Closed-form bounds for pentaphene in the Hubbard model

The molecule is C₂₂H₁₄, with the SMILES c1ccc2cc3c(ccc4cc5ccccc5cc43)cc2c1. Its 22 carbons, numbered in that order, have one π orbital each, and the 26 bonds are 1–2–…–19, 20–21–22, 1–22, 4–21, 6–19, 7–20, 10–19 and 12–17. The Hamiltonian is H = −t Σ hᵢⱼ + U Σ nᵢ↑nᵢ↓, where hᵢⱼ = Σσ (c†ᵢσ cⱼσ + h.c.) hops along a bond. Here t = 1 and U = 12, so energies are in units of t.

We bracket E₀, the lowest energy of this finite lattice model with 22 π electrons, from the bond graph and its spectrum. Working figures are rounded, while bounds come from interval arithmetic.

Bounds are rounded outwards (lower ones down, upper ones up), and working figures to the nearest. Gaps and percentages come from the printed bounds.

The graph is bipartite, with the 11 atoms 1, 3, 5, 7, 9, 11, 13, 15, 17, 19 and 21 on one sublattice and 11 on the other, so by Lieb's theorem the ground state has spin 0. Its adjacency matrix A has no zero eigenvalues, and the eigenvalues are ±x, where y = x² solves y¹¹ − 26y¹⁰ + 287y⁹ − … − 100 = 0. So x = 2.51457, 2.28379, 2, 1.59703, 1.50352, 1.28899, 1.23542, 1 (twice), 0.52086 and 0.43716. Dropping the repulsion gives E₀ ≥ −2Σx ≥ −30.763.

Langer and Mattis's bound splits H − 66 by spin, into two copies of Tσ + 3Σsᵢ(nᵢσ − ½), where Tσ is one spin's hopping and sᵢ = 2nᵢ,−σ − 1 = ±1 is conserved. With s the diagonal matrix of those signs, each is at least −½tr√(A² + 9 − 3(As + sA)). Changing sign on one sublattice reverses only the last term, so by concavity it can be dropped:
E₀ ≥ 66 − tr√(A² + 9) ≈ 66 − 2(3.91447 + 3.77037 + 3.60555 + 3.39860 + 3.35568 + 3.26519 + 3.24442 + 2×3.16228 + 3.04488 + 3.03168) = −7.91080, and the certified bound is E₀ ≥ −7.911.

Counting closed walks avoids the eigenvalues. From tr A² = 52, Jensen's inequality gives E₀ ≥ 66 − 22√(26/11 + 9) ≥ −8.162. The graph has 26 bonds, 38 two-bond paths, 55 three-bond paths, eight three-armed stars and five 6-cycles, so tr A⁴ = 2×26 + 4×38 = 204 and tr A⁶ = 2×26 + 12×38 + 6×55 + 12×8 + 12×5 = 994. The Gauss rule with these moments of y = x² has nodes at the roots of 446y² − 2815y + 2518, 1.079 and 5.233, with weights 15.196 and 6.804. It can only overestimate √(y + 9), whose fourth derivative is negative, so E₀ ≥ −7.913, which recovers 99% of the 0.251 that Jensen lost.

For upper bounds, let the two spins fill the negative levels of −A with opposite staggered potentials ±Δ. At Δ = 5.8, with ω = √(x² + Δ²), each eigenvalue ±x contributes −x²/ω to the hopping energy and Δ/ω to the total staggered moment.

x | eigenvalues | ω | x²/ω | Δ/ω
2.51457 | 2 | 6.32163 | 1.00023 | 0.91748
2.28379 | 2 | 6.23343 | 0.83673 | 0.93047
2.00000 | 2 | 6.13514 | 0.65198 | 0.94537
1.59703 | 2 | 6.01585 | 0.42396 | 0.96412
1.50352 | 2 | 5.99171 | 0.37728 | 0.96800
1.28899 | 2 | 5.94151 | 0.27964 | 0.97618
1.23542 | 2 | 5.93011 | 0.25738 | 0.97806
1.00000 | 4 | 5.88558 | 0.16991 | 0.98546
0.52086 | 2 | 5.82334 | 0.04659 | 0.99599
0.43716 | 2 | 5.81645 | 0.03286 | 0.99717

The hopping energy is −8.49294, and the moment per atom is m = 0.967615. Each atom's double occupancy is (1 − mᵢ²)/4, and uneven moments only lower the total, so this spin-density wave's repulsion is at most 66(1 − m²) ≈ 4.20560, and E₀ ≤ −4.287.

A product of singlets puts the six-electron ground state on the hexagons {1, 2, 3, 4, 21, 22} and {10, 11, 12, 17, 18, 19} (at most −1.3998 each) and the two-electron one on 5–6, 7–20, 8–9, 13–14 and 15–16 (6 − √40 = −0.3246 each). The other nine bonds average to zero, so E₀ ≤ −4.422.

With the product of singlets, −7.911 ≤ E₀ ≤ −4.422, a gap of 79% of that state's binding energy from separate atoms. Redoing the closed-form constructions at other U, with Δ retuned (to 0, the free determinant, for U ≤ 2), gives:

U | E₀ ≥ | ≤ spin-density wave | ≤ product of singlets | gap to the best of these
0.5 | −28.175 | −28.012 | −23.378 | 0.58%
1 | −25.894 | −25.262 | −21.009 | 2.5%
2 | −22.118 | −19.762 | −16.999 | 12%
4 | −16.787 | −11.930 | −11.479 | 41%
8 | −10.910 | −6.348 | −6.456 | 69%
16 | −6.152 | −3.230 | −3.351 | 84%